Does a four-body molecule of mass ratio 1.2 lie below its two atoms?

In the 3D continuum and in atomic units, two particles of mass 1.2 and charge 1 and two of mass 1 and charge −1 interact by Coulomb forces alone. No exchange symmetry is imposed. Bound E, the bottom of the spectrum at zero total momentum.

Final and intermediate bounds are rounded outwards (lower ones down, upper ones up), with their coefficients rounded in the safe direction. Percentages come from the printed bounds, and any after "at least" is rounded down.

1. Hylleraas and Ore's state. Call the positive particles 3 and 4, a distance R apart. Take ψ = φ + χ, with φ = exp(−(5r₁₃ + r₁₄ + 5r₂₄ + r₂₃)/2) and χ the same with 1 and 2 swapped. ψ is also unchanged by swapping 3 with 4, or (1, 2) with (3, 4). So the two repulsions, the four attractions and the four ⟨p²⟩ are each equal, and χ² counts as φ². At fixed R the integrals over 1 and 2 factor into convolutions, here divided by 4π.
For φ², in units of 1/1728, e^(−5r) with e^(−r) gives f = −(5/R − 30)e^(−R) + (5/R + 6)e^(−5R). A factor 1/r on the first gives g = −(6/R − 72)e^(−R) + (6/R)e^(−5R) and one on the second gives h = (30/R)e^(−R) − (30/R + 72)e^(−5R).
The norm is ∫f²R² = 62752/375, each repulsion is ∫f²R = 131.36 + 25·ln(9/5) ≈ 146.0547, and the attractions are ∫fgR² = 431.36 and ∫fhR² = 148.736. By parts, each p² gives (5∫fgR² + ∫fhR²)/2 = 1152.768.
For φχ, in units of 1/108, e^(−3r) with e^(−3r) gives f = (1 + 3R + 3R²)e^(−3R). A factor 1/r on the first gives g = (3 + 9R)e^(−3R).
The norm is ∫f²R² = 11/72, each repulsion is ∫f²R = 25/108, and the attractions are ∫fgR² = 7/24. With θ the angle at 1, ∇₁φ·∇₁χ = (5/2 + (13/2)·cos θ)φχ, and by parts 1 + cos θ averages like 2/(3r₁₃). So each p² gives (13/3)∫fgR² − 4∫f²R² = 47/72.
Adding them with the weights 1 and (16)², the squared ratio of their units, ⟨pᵢ²⟩ ≤ 6.39323 for all four, and the four attractions less the two repulsions are at least 5.07741. As Σ 1/(2mᵢ) = 11/6, the best dilation gives E ≤ −5.07741²/(4·(11/6)·6.39323) ≤ −0.5498.

2. Equal shares. Drop the repulsions, and let each particle split its kinetic energy equally among its attractive pairs. Each of the 4 pairs is a hydrogen atom, ak² − 1/r ≥ −1/(4a), where k is conjugate to r and a = 5/24 + 1/4 = 11/24. So E ≥ −4/(4·(11/24)) = −24/11 ≥ −2.1819.

3. Tuned shares. Write the momenta as Q/2 + uᵢ for the positive particles and −Q/2 + vⱼ for the negative ones, where Σ uᵢ = Σ vⱼ = 0. Let S = Σ uᵢ² and S′ = Σ vⱼ². The commutators of rᵢⱼ with uᵢ, −vⱼ and Q are 1/2, 1/2 and 1 times the canonical one. The kinetic energy is 5S/12 + S′/2 + 11Q²/24. Since (1/2)·0.559 + (1/2)·0.612 + 0.4145 = 1, k = 0.559uᵢ − 0.612vⱼ + 0.4145Q is conjugate to rᵢⱼ, and Σ k² ≤ 0.62497S + 0.74909S′ + 0.68725Q². With a = 0.666, aΣ k² is at most the kinetic energy, term by term, so E ≥ −4/(4·0.666) = −500/333 ≥ −1.5016.

4. Onsager's argument. Split 1/r = w + s with s = δ/(e^(δr) − 1). At wavenumber cδ, w's Fourier transform is proportional to 1/c² − Σ 2n/(n² + c²)², which is positive (Mathieu). So Σ qᵢqⱼw ≥ 0 with i = j included, and w(0) = δ/2. The w terms of all pairs are at least −(2 + 2)δ/4. Of the s terms keep only the attractions, with the last step's a and Hulthén's ak² − s ≥ −(1 − aδ)²/(4a):
E ≥ −4(1 − 0.666δ)²/(4·0.666) − δ ≥ −1.5016 + δ − 0.666δ². At δ = 0.75, E ≥ −1.1263.

Result: −1.1263 ≤ E ≤ −0.5498. Relative to the binding of two separate atoms, 6/11, the gaps are 299% (equal shares), 174% (tuned shares) and 106% (Onsager). Two separate atoms of reduced mass 6/11 have the energy −6/11. The trial state is at least 0.79% lower, so the system can't split that way (an ion and a free particle aren't examined). Both energies scale with the reduced mass, so that holds at every mass ratio.